Certified correlations of the spin-1 Heisenberg diamond chain

Each cell n ∈ ℤ has spins aₙ, bₙ and cₙ of length 1 (ħ = 1), and

H = Σₙ [aₙ·bₙ + aₙ·cₙ + bₙ·aₙ₊₁ + cₙ·aₙ₊₁ + 1.5 bₙ·cₙ].

Bound the mean of O = cₙ·bₙ₊₁, averaged over n, in every ground state, and then other correlations.

Bounds are rounded outwards (lower ones down, upper ones up). Widths come from the printed bounds.

The spectrum of O runs from −2 to 1. A matrix-product state of bond dimension χ = 48 has energy at most U = −4.3029 per cell. A ground state of H is a trial state for H + tΣₙO, so if that operator's energy is at least L(t), then t⟨O⟩ ≥ L(t) − U.

For t = 0.5, that operator is the sum of the translates of

K = 0.75 a₁·b₁ + 0.25 a₂·b₂ + a₁·c₁ + b₁·a₂ + c₁·a₂ + 1.5 b₁·c₁ + 0.5 c₁·b₂.

The lowest sectors of K begin at −4.588 for total spin 0, −4.776 for 1 and −4.541 for 2. So ⟨O⟩ ≥ (−4.776 + 4.3029)/0.5 ≥ −0.947.

Averaged over translations, any state's density matrix on the consecutive sites a₁, b₁, c₁, a₂, b₂, c₂, a₃ (written a₁…a₃) has equal marginals on its first and last four spins. Minimizing the energy over all such matrices, at round values of t picked with hindsight from the optimization below, gives:

t | L(t) | ⟨O⟩
−1 | −5.079 | ≤ 0.777
−0.5 | −4.643 | ≤ 0.681
−0.2 | −4.4477 | ≤ 0.724
0.1 | −4.3621 | ≥ −0.592
0.2 | −4.3764 | ≥ −0.368
0.5 | −4.550 | ≥ −0.495

With t optimized for each side, and shown rounded, the interval closes as follows. Each row rests on separate certificates, which are not printed. Widths are fractions of the operator's spectral range.

best cluster tried of each length, by L(0) | L(0) | best t (lower, upper) | ⟨O⟩ | width | time
a₁…b₂ | −4.50001 | 0.466, −6.0 | −0.934 to 0.998 | 64% | 0.09 s
a₁…c₂ | −4.50001 | 0.36, −1.06 | −0.652 to 0.930 | 53% | 0.2 s
a₁…a₃ | −4.373 | 0.2367, −0.358 | −0.359 to 0.665 | 34% | 1 s

Without any U, a₁…a₃ allows −2 to 1; with U = −2.833 (χ = 1), −1.710 to 1; with U = −3.9 (χ = 2), −1.186 to 1; with U = −4.128 (χ = 4), −0.843 to 0.950; with U = −4.2946 (χ = 8), −0.393 to 0.687.

The same method bounds other means. The last two columns, from the density matrix that gives L(0) and from the trial state, are uncertified.

operator | spectral range | proved on a₁…a₃ | width | at L(0) | trial state
aₙ·bₙ | 3 | −1.070 to −0.300 | 26% | −0.718 | −0.701
bₙ·cₙ | 3 | −1.060 to −0.762 | 9.9% | −1.000 | −1.000
(aₙ·bₙ)² | 3 | 1.162 to 1.888 | 24% | 1.467 | 1.515
(bₙ·cₙ)² | 3 | 1 to 1.180 | 6.0% | 1.000 | 1.000
cₙ·bₙ₊₁ | 3 | −0.359 to 0.665 | 34% | 0.216 | 0.188
aₙ·aₙ₊₁ | 3 | 0.653 to 0.977 | 11% | 0.865 | 0.751
aₙ·bₙ₊₁ | 3 | −0.818 to 0.007 | 28% | −0.429 | −0.288

The signs of ⟨cₙ·bₙ₊₁⟩ and ⟨aₙ·bₙ₊₁⟩ stay open.